Ground-state bootstrap of two planar rotors with nematic coupling

The angles φⱼ have period 2π, and nⱼ = −i ∂/∂φⱼ has no cut-off. H = n₁² + n₂² + V, with
  V = −cos φ₂ + 0.25 cos(φ₁ − φ₂) − 0.5 cos(2φ₁ − 2φ₂).
Bound the ground energy E₀ on both sides.

Bounds, including derived ones, are rounded outwards (lower ones down, upper ones up). Gaps and growth factors come from the printed numbers.

The ground state is invariant under (φ₁, φ₂) → (−φ₁, −φ₂). For an angle θ, write i[H, θ] = 2κm with [θ, m] = i, and V′ = i[m, V]. The stationarity of m sin tθ is the recursion 2κt⟨m cos tθ m⟩ = ⟨V′ sin tθ⟩ − ½κt³⟨cos tθ⟩. For instance, at t = 1:
  θ = 2φ₁ − 2φ₂: κ = 8, m = 0.25n₁ − 0.25n₂, V′ = −0.25 sin φ₂ − 0.125 sin(φ₁ − φ₂) + 0.5 sin(2φ₁ − 2φ₂)
    ⟨m cos θ m⟩ = (4 − ⟨cos(φ₁ − φ₂)⟩ + 2⟨cos(2φ₁ − φ₂)⟩ − 64⟨cos(2φ₁ − 2φ₂)⟩ − 2⟨cos(2φ₁ − 3φ₂)⟩ + ⟨cos(3φ₁ − 3φ₂)⟩ − 4⟨cos(4φ₁ − 4φ₂)⟩)/256
  θ = φ₁ − φ₂: κ = 2, m = 0.5n₁ − 0.5n₂, V′ = −0.5 sin φ₂ − 0.25 sin(φ₁ − φ₂) + sin(2φ₁ − 2φ₂)
    ⟨m cos θ m⟩ = (−1 + 2⟨cos φ₁⟩ − 4⟨cos(φ₁ − φ₂)⟩ − 2⟨cos(φ₁ − 2φ₂)⟩ + ⟨cos(2φ₁ − 2φ₂)⟩ − 4⟨cos(3φ₁ − 3φ₂)⟩)/32
  θ = φ₂: κ = 1, m = n₂, V′ = sin φ₂ + 0.25 sin(φ₁ − φ₂) − sin(2φ₁ − 2φ₂)
    ⟨m cos θ m⟩ = (4 − ⟨cos φ₁⟩ − 4⟨cos φ₂⟩ − 4⟨cos 2φ₂⟩ + 4⟨cos(2φ₁ − φ₂)⟩ + ⟨cos(φ₁ − 2φ₂)⟩ − 4⟨cos(2φ₁ − 3φ₂)⟩)/16

For a real periodic F, H is the local energy ε = (H exp F)/exp F plus a positive form in the operators ∂ⱼ − ∂ⱼF. Take
  F = 0.5 cos φ₂ − 0.15 cos(φ₁ − φ₂) + 0.05 cos(2φ₁ − 2φ₂)
  ∂₁F = 0.15 sin(φ₁ − φ₂) − 0.1 sin(2φ₁ − 2φ₂)
  ∂₂F = −0.5 sin φ₂ − 0.15 sin(φ₁ − φ₂) + 0.1 sin(2φ₁ − 2φ₂)
  ε = −0.1575 + 0.075 cos φ₁ − 0.5 cos φ₂ − 0.02 cos(φ₁ − φ₂) + 0.125 cos 2φ₂ − 0.05 cos(2φ₁ − φ₂) − 0.075 cos(φ₁ − 2φ₂) − 0.0775 cos(2φ₁ − 2φ₂) + 0.05 cos(2φ₁ − 3φ₂) − 0.03 cos(3φ₁ − 3φ₂) + 0.01 cos(4φ₁ − 4φ₂)
A sum of squares proves ε ≥ −0.68, so E₀ ≥ −0.68. With more harmonics,
  F = −0.11 cos φ₁ + 0.7 cos φ₂ − 0.1 cos(φ₁ − φ₂) − 0.04 cos 2φ₂ + 0.01 cos(φ₁ − 2φ₂) + 0.05 cos(2φ₁ − 2φ₂)
  ε = −0.2745 − 0.0414 cos φ₁ − 0.252 cos φ₂ + 0.01405 cos 2φ₁ − 0.008 cos(φ₁ + φ₂) + 0.056 cos(φ₁ − φ₂) + 0.0861 cos 2φ₂ − 0.059 cos(2φ₁ − φ₂) − 0.009 cos(φ₁ − 2φ₂) − 0.056 cos 3φ₂ − 0.0911 cos(2φ₁ − 2φ₂) + 0.022 cos(φ₁ − 3φ₂) + 0.0032 cos 4φ₂ − 0.011 cos(3φ₁ − 2φ₂) + 0.067 cos(2φ₁ − 3φ₂) − 0.0016 cos(φ₁ − 4φ₂) − 0.02 cos(3φ₁ − 3φ₂) − 0.00775 cos(2φ₁ − 4φ₂) + 0.003 cos(3φ₁ − 4φ₂) + 0.01 cos(4φ₁ − 4φ₂)
Now ε ≥ −0.58, so E₀ ≥ −0.58.

At level L, an operator O combines products of up to L of V's exponentials, and of up to L − 1 with one nⱼ. Every state has ⟨O†O⟩ ≥ 0, and the ground state is stationary and has ⟨O†[H, O]⟩ ≥ 0 too. The least and greatest ⟨H⟩ that they allow bound E₀, by exactly checked semidefinite duals. The gap is from the lower bound to the best trial energy, relative to the energy gained from V, −E₀ ≈ 0.419.

L | operators | lower, from ⟨O†O⟩ alone | lower | upper | gap | seconds
1 | 9 | −0.575 | −0.493 | none | 0.18 | 0.07
2 | 35 | −0.430 | −0.41959 | 0.892 | 0.0019 | 0.5
3 | 85 | −0.4203 | −0.41880828 | −0.102 | 1.4×10⁻⁶ | 7

Trial states give E₀ ≤ −0.392 (a product state) and E₀ ≤ −0.41880770 (all |nⱼ| ≤ 15). The bootstrap's upper bound can't pass about −0.23, the ground energy with n shifted by (0.5, 0.5), whose commutators are the same. With constraints left out at level 2:

restriction | lower | distance from the best trial energy grows by
only multiples of one term's angle | −0.4219 | ×4.0
⟨O†[H, O]⟩ ≥ 0 only at level 1, stationarity kept | −0.4284 | ×12
no product of two exponentials | −0.434 | ×19
no new operator uses φ₁ − φ₂ | −0.4268 | ×10
no new operator uses φ₂ | −0.477 | ×74

The constraints bound other means too. The last two columns are uncertified.

mean of | certified at level 2, with ⟨H⟩ ≤ the trial energy | an optimum of ⟨O†O⟩ ≥ 0 at level 1 | product state
cos(2φ₁ − 2φ₂) | [0.0742, 0.0788] | 0.21 | 0.0064
cos(φ₁ − φ₂) | [−0.198, −0.180] | −0.31 | −0.10
cos φ₂ | [0.612, 0.637] | 0.67 | 0.63
n₁² | [0.0284, 0.0339] | 0.070 | 0.015
n₁n₂ | [−0.0209, −0.0186] | −0.019 | 0 within 10⁻⁴
n₂² | [0.248, 0.273] | 0.20 | 0.25

O = −sin φ₂ + 0.2 sin(φ₁ − φ₂) has zero mean, ⟨O[H, O]⟩ ≤ 0.586 and ⟨O²⟩ ≥ 0.406, so E₁ − E₀ ≤ 1.444 (diagonalization gives 0.974). Second-order perturbation theory gives −0.531, which is provably too low.